44 particles with the Coulomb repulsion 1/r in a periodic 2D cell

44 identical classical particles lie in a periodic cell of area 44, which is a 1 : 3 rectangle. They and their images interact by v(r) = 1/r, in a uniform neutralizing background. Enclose e₀, the least value of the energy per particle e.

Bounds, including those on the frustration, are rounded outwards (lower ones down, upper ones up) after allowing for numerical error, which can move even a round value. Gaps come from the printed bounds.

The edges are 3.83, 11.489, and the wave exp(2πik·x) with indices (n₁ n₂) has k² = q/132, where q = 9n₁² + n₂². Take Ewald's split v = s + w with s = erfc(√π r)/r, and let a hat denote the Fourier transform. Then e = b + ½ Σ s(r) + ½ Σ m ŵ(k). The first sum is over a particle's partners and images, averaged over particles, and the second over k ≠ 0, with m = |Σ exp(2πik·x)|²/1936. The constant is b = [−ŝ(0) − w(0)]/2 = −2. Both sums are nonnegative, so e₀ ≥ −2.0001.

A Bravais lattice fits if its reciprocal basis has integer indices with determinant ±44. The best found are:
basis | q | first three r (partners) | ½ Σ s | ½ Σ m ŵ | e, at most
(3 −8) (1 12) | 145, 153 | 1.048 (2), 1.077 (2), 1.101 (2) | 0.019942 | 0.019942 | −1.96011
(4 0) (2 11) | 144, 157 | 1.044 (2), 1.091 (4), 1.836 (4) | 0.01996 | 0.01996 | −1.96008
(2 10) (4 −2) | 136, 148 | 1.015 (2), 1.059 (2), 1.168 (2) | 0.02124 | 0.02124 | −1.95752
(1 11) (4 0) | 130, 144 | 0.992 (2), 1.044 (2), 1.237 (2) | 0.02302 | 0.02302 | −1.95396
None of 304 numerical descents beats the first.

Following Delsarte and Yudin, move a function g(x) = Σ g_k cos(2πk·x)/44 from the first sum to the second. Both stay nonnegative if g lies below s summed over images and g_k ≥ −ŵ(k), and the bound rises by [g₀ − g(0)]/2. Linear programs find g, and Taylor bounds on boxes prove the inequality. Gaps are relative to the 0.0399 between b and the upper bound. Unused waves have g_k = 0, so their ½ Σ m ŵ is dropped, which is listed for the best trial on the same scale. The relaxed (dual) optimum can give an unused wave an impossible m ≤ −0.002, and the first with k² < 5.5 is named.
q up to | waves | lower bound | gap | dropped | violated | seconds
40 | 44 | −1.9974 | 93% | 50% | m(1 6) = −0.33 | 0.2
85 | 92 | −1.9846 | 61% | 50% | m(1 9) = −0.35 | 0.4
145 | 152 | −1.9808 | 52% | 29% | m(0 13) = −0.062 | 0.5
292 | 308 | −1.96068 | 1.4% | under 0.1% | m(1 17) = −0.19 | 0.9 (second of two passes)
442 | 460 | −1.96034 | 0.58% | under 0.1% | m(7 2) = −0.047 | 3.3
661 | 694 | −1.96033 | 0.55% | under 0.1% | m(5 21) = −0.071 | 6.1
So −1.96033 ≤ e₀ ≤ −1.96011.

Some waves of the best certificate, with m averaged over those related by symmetry (uncertified; 0 means zero within the solvers' tolerance):
indices | number | q | k | ŵ | ŵ + g_k | m, relaxed | m, trial
(0 1) | 2 | 1 | 0.087 | 9.50 | 9.53 | 0 | 0
(0 2) | 2 | 4 | 0.174 | 3.81 | 3.83 | 0 | 0
(0 3) | 2 | 9 | 0.261 | 1.96 | 1.98 | 0 | 0
(2 9) | 4 | 117 | 0.941 | 0.0194 | 0.0036 | 0 | 0
(0 11) | 2 | 121 | 0.957 | 0.0171 | 0.0029 | 0 | 0
(1 11) | 4 | 130 | 0.992 | 0.0130 | 0.00077 | 0 | 0
(3 7) | 4 | 130 | 0.992 | 0.0130 | 0.00097 | 0 | 0
(2 10) | 4 | 136 | 1.015 | 0.0108 | 9.8×10⁻⁵ | 0 | 0
(0 12) | 2 | 144 | 1.044 | 0.00847 | 0 | 0.034 | 0
(4 0) | 2 | 144 | 1.044 | 0.00847 | 0 | 0.14 | 0
(3 8) | 4 | 145 | 1.048 | 0.00821 | 0 | 0.32 | 0.50
(4 1) | 4 | 145 | 1.048 | 0.00821 | 4.0×10⁻⁵ | 0 | 0
(4 2) | 4 | 148 | 1.059 | 0.00751 | 0 | 0.044 | 0
(1 12) | 4 | 153 | 1.077 | 0.00647 | 0 | 0.39 | 0.50
(4 3) | 4 | 153 | 1.077 | 0.00647 | 0 | 0.14 | 0
(2 11) | 4 | 157 | 1.091 | 0.00574 | 0 | 0.19 | 0
(4 4) | 4 | 160 | 1.101 | 0.00525 | 0 | 0.24 | 0.50
(3 9) | 4 | 162 | 1.108 | 0.00495 | 0 | 0.099 | 0
(0 13) | 2 | 169 | 1.132 | 0.00403 | 0.00041 | 0 | 0
(4 5) | 4 | 169 | 1.132 | 0.00403 | 0.00023 | 0 | 0
Over all waves, and from unrounded values, the trial's ½ Σ (ŵ + g_k) m is under 1% of the gap, and its pairs' s − g is the rest.

The infinite triangular crystal has e = −1.960516. This cell provably frustrates it, by between 0.00018 and 0.00041 per particle.